Temple and Schur bounds for Cr₃Fe₂ as a 5-site fragment of the triangular lattice

Sites 1, 3, 5 are Cr³⁺ (s = 3/2); sites 2, 4 are Fe³⁺ (s = 5/2). H = Σ J Sᵢ·Sⱼ over 5 bonds (model values, cm⁻¹):
J = 12 on 1–3
J = 10 on 1–4, 3–4, 4–5
J = 8 on 2–5
Bound E(S), the lowest energy of total spin S, and find the ground state's spin.

Bounds are rounded outwards (lower ones down, upper ones up), and the squared elements w and the terms of Schur's sum are rounded up. Errors and differences come from the printed numbers.

With S(…) summing spins, H is H₀ = 12 S₁·S₃ + 10 S(1,3,5)·S₄ plus V = 8 S₂·S₅. If S(1,3), S(1,3,5) and S(1,3,4,5) have spins a, b and c, H₀ has Kambe's levels ε = 6 a(a+1) − 5 b(b+1) + 5 c(c+1) − 88.75. Also 8 S₂·S₅ ≥ −8×(3/2)×(5/2 + 1) = −42.

By Weyl, a sector's nth level is at least its nth ε − 42; ρ is this bound for n = 2. Its first Kambe state has ⟨H⟩ = η ≥ E, where each bond of V adds J × projection factors × the dot product of the groups it joins. V's squared elements w to other states follow from 6j symbols, and only nonzero ones are listed. Temple gives E ≥ η − Σw/(ρ − η) if η < ρ. The Schur complement gives E ≥ L if L < ρ and Σ w/(ε − 42 − L) ≤ η − L.

S = 3/2, 43 multiplets: (a, b, c) = (2, 7/2, 1) at ε = −121.5, (1, 5/2, 1) at −110.5, (3, 9/2, 2) at −110.5, (2, 7/2, 2) at −101.5, …
  η = −121.5 + 8×(27/28)×(−7/2) = −148.5, and ρ = −152.5.
  To (2, 7/2, 2) at −101.5: w = 8²×729/448 < 104.2
  To (2, 5/2, 1) at −86.5: w = 8²×5/2 = 160
  To (2, 5/2, 2) at −66.5: w = 8²×3/28 < 6.858
  Temple fails, as η ≥ ρ.
  Schur: L = −160.02 works, as 104.2/16.52 + 160/31.52 + 6.858/51.52 ≤ 6.308 + 5.077 + 0.134 = 11.519 ≤ 11.52.

S = 1/2, 24 multiplets: (a, b, c) = (3, 9/2, 2) at ε = −110.5, (2, 7/2, 2) at −101.5, (1, 5/2, 2) at −90.5, (3, 9/2, 3) at −80.5, …
  η = −110.5 + 8×(11/18)×(−7) = −2605/18, between −144.723 and −144.722, and ρ = −143.5.
  To (3, 9/2, 3) at −80.5: w = 8²×275/1296 < 13.59
  To (3, 7/2, 2) at −65.5: w = 8²×1225/648 < 121
  To (3, 7/2, 3) at −35.5: w = 8²×5/648 < 0.4939
  Temple: E ≥ −144.723 − 135.0839/1.222 ≥ −255.27, worse than Weyl's −152.5.
  Schur: L = −148.23 works, as 13.59/25.73 + 121/40.73 + 0.4939/70.73 ≤ 0.529 + 2.971 + 0.007 = 3.507 ≤ 3.507.

S = 5/2, 52 multiplets: (a, b, c) = (2, 7/2, 1) at ε = −121.5, (1, 5/2, 0) at −120.5, (1, 5/2, 1) at −110.5, (3, 9/2, 2) at −110.5, …
  η = −121.5 + 8×(27/28)×(−1) = −1809/14, between −129.215 and −129.214, and ρ = −162.5.
  To (2, 7/2, 2) at −101.5: w = 8²×162/49 < 211.6
  To (2, 5/2, 0) at −96.5: w = 8²×10/3 < 213.4
  To (2, 5/2, 1) at −86.5: w = 8²×10/49 < 13.07
  To (2, 5/2, 2) at −66.5: w = 8²×32/147 < 13.94
  Temple fails, as η ≥ ρ.
  Schur: L = −162.51 works, as 211.6/19.01 + 213.4/24.01 + 13.07/34.01 + 13.94/54.01 ≤ 11.131 + 8.888 + 0.385 + 0.259 = 20.663 ≤ 33.295. Only L < ρ stops L from rising, although V doesn't couple the first state to the second.

S = 7/2, 52 multiplets: (a, b, c) = (2, 7/2, 1) at ε = −121.5, (1, 5/2, 1) at −110.5, (3, 9/2, 2) at −110.5, (2, 7/2, 2) at −101.5, …
  η = −121.5 + 8×(27/28)×(5/2) = −1431/14, between −102.215 and −102.214, and ρ = −152.5.
  To (2, 7/2, 2) at −101.5: w = 8²×10935/3136 < 223.2
  To (2, 5/2, 1) at −86.5: w = 8²×125/98 < 81.64
  To (2, 5/2, 2) at −66.5: w = 8²×45/196 < 14.7
  Temple fails, as η ≥ ρ.
  Schur: L = −152.51 works, as 223.2/9.01 + 81.64/24.01 + 14.7/44.01 ≤ 24.773 + 3.401 + 0.335 = 28.509 ≤ 50.295. Only L < ρ stops L from rising, although V doesn't couple the first state to the second.

Diagonalization certifies −154.268 ≤ E(3/2) ≤ −154.267. Errors from that upper end, relative to η − E ≈ −148.5 + 154.267 = 5.767, with Schur and Ritz keeping the lowest Kambe states exactly:
  Weyl: ≥ −163.5 (160%)
  1 to 3 states: ≥ −160.02 (99.8%), ≤ −148.5 (100%)
  5 states: ≥ −156.19 (33%), ≤ −151.96 (40%)
  9 states: ≥ −154.97 (12%), ≤ −153.44 (14%)
  16 states: ≥ −154.319 (0.90%), ≤ −154.178 (1.5%)
Second-order perturbation theory, −148.5 − 104.2/20 − 160/35 − 6.858/55 ≈ −158.41, is too low by 72% of η − E.

For other spins Weyl gives E(9/2) ≥ −152.5 from (3, 9/2, 2), E(11/2) ≥ −122.5 from (3, 9/2, 3), E(13/2) ≥ −82.5 from (3, 9/2, 4), and no less for the rest. That leaves S = 3/2 and 5/2 open. With every sector diagonalized, E(3/2) ≤ −154.267 and any other spin has E ≥ −147.091, so 3/2 is lowest, by at least 7.176 cm⁻¹.